Bazley's bounds for two particles in a three-dimensional trap, with van der Waals repulsion

Two particles in ℝ³ have H = ½(p₁² + p₂² + r₁² + r₂²) + V in oscillator units, with V = 200/r⁶ at distance r. E is the lowest level with relative angular momentum 3 (as for polarized fermions) and an unexcited centre of mass.

Bounds are rounded outwards (lower ones down, upper ones up). Gaps and other percentages come from the printed numbers.

Write the state as f(r) times the free r³ exp(−r²/4). On f, H = 6 + K + V, and means ⟨…⟩ have the weight r⁸ exp(−r²/2). Here Krᵏ = k rᵏ − k(k + 7) rᵏ⁻², so Kr² = −18 + 2r². ⟨Krᵏ⟩ = 0 gives ⟨r⁻⁶⟩ = 1/105, ⟨r⁻⁴⟩ = 1/35, ⟨r⁻²⟩ = 1/7, ⟨r²⟩ = 9, ⟨r⁴⟩ = 99, ⟨r⁶⟩ = 1287, ⟨r⁸⟩ = 19305 and ⟨r¹⁰⟩ = 328185.

K has eigenfunctions f₀ = 1 and f₁ = 1 − (1/9)r², at 0 and 2, and ⟨f₁²⟩ = ⟨1 − (2/9)r² + (1/81)r⁴⟩ = 1 − 2 + 11/9 = 2/9. If P projects on the first n, Schwarz's inequality gives Bazley's V ≥ P(PV⁻¹P)⁻¹P. K plus this smaller operator is an n × n matrix with all other levels untouched, so its levels are lower bounds. V⁻¹ = r⁶/200 needs
⟨f₀|r⁶|f₀⟩ = ⟨r⁶⟩ = 1287
⟨f₀|r⁶|f₁⟩ = ⟨r⁶ − (1/9)r⁸⟩ = 1287 − 2145 = −858
⟨f₁|r⁶|f₁⟩ = ⟨r⁶ − (2/9)r⁸ + (1/81)r¹⁰⟩ = 1287 − 4290 + 12155/3 = 3146/3.
Normalized, V⁻¹ ≈ [[6.435, −9.100], [−9.100, 23.59]], which is inverted before rounding.
n = 1 gives the level 200/1287 ≈ 0.155 < 2, so E − 6 ≥ 0.155.
For n = 2, inverting and adding K gives [[0.342, 0.132], [0.132, 2.093]], with lowest eigenvalue 1.2175 − √(0.8755² + 0.132²) ≈ 0.332 < 4, so E − 6 ≥ 0.332.

From above, ⟨1/r⁶ − (1/9)/r⁴⟩ = 1/105 − 1/315 = 2/315 and ⟨1/r⁶ − (2/9)/r⁴ + (1/81)/r²⟩ = 1/105 − 2/315 + 1/567 = 2/405 give the Ritz matrix [[1.905, 2.694], [2.694, 6.444]], with lowest eigenvalue 4.1745 − √(2.2695² + 2.694²) ≈ 0.652. Here are the bounds on E − 6, with gaps relative to V's shift of this level, about 0.586.
n | lower | upper | gap
1 | 0.155 | 1.905 | 299%
2 | 0.332 | 0.653 | 55%
4 | 0.530 | 0.594 | 11%
8 | 0.5841 | 0.5897 | 0.96%
16 | 0.58533 | 0.58617 | 0.14%
32 | 0.586033 | 0.586055 | 0.0038%
The last step divides the gap by 0.14/0.0038 ≈ 37, and 66% of the rest is the lower bound's, measured from the middle of the final enclosure. Inner projections and Rayleigh–Ritz on 24 powers of r, odd ones included (0.22 s), give 0.58604729 ≤ E − 6 ≤ 0.58604781. Altogether 6.58604729 ≤ E ≤ 6.58604781.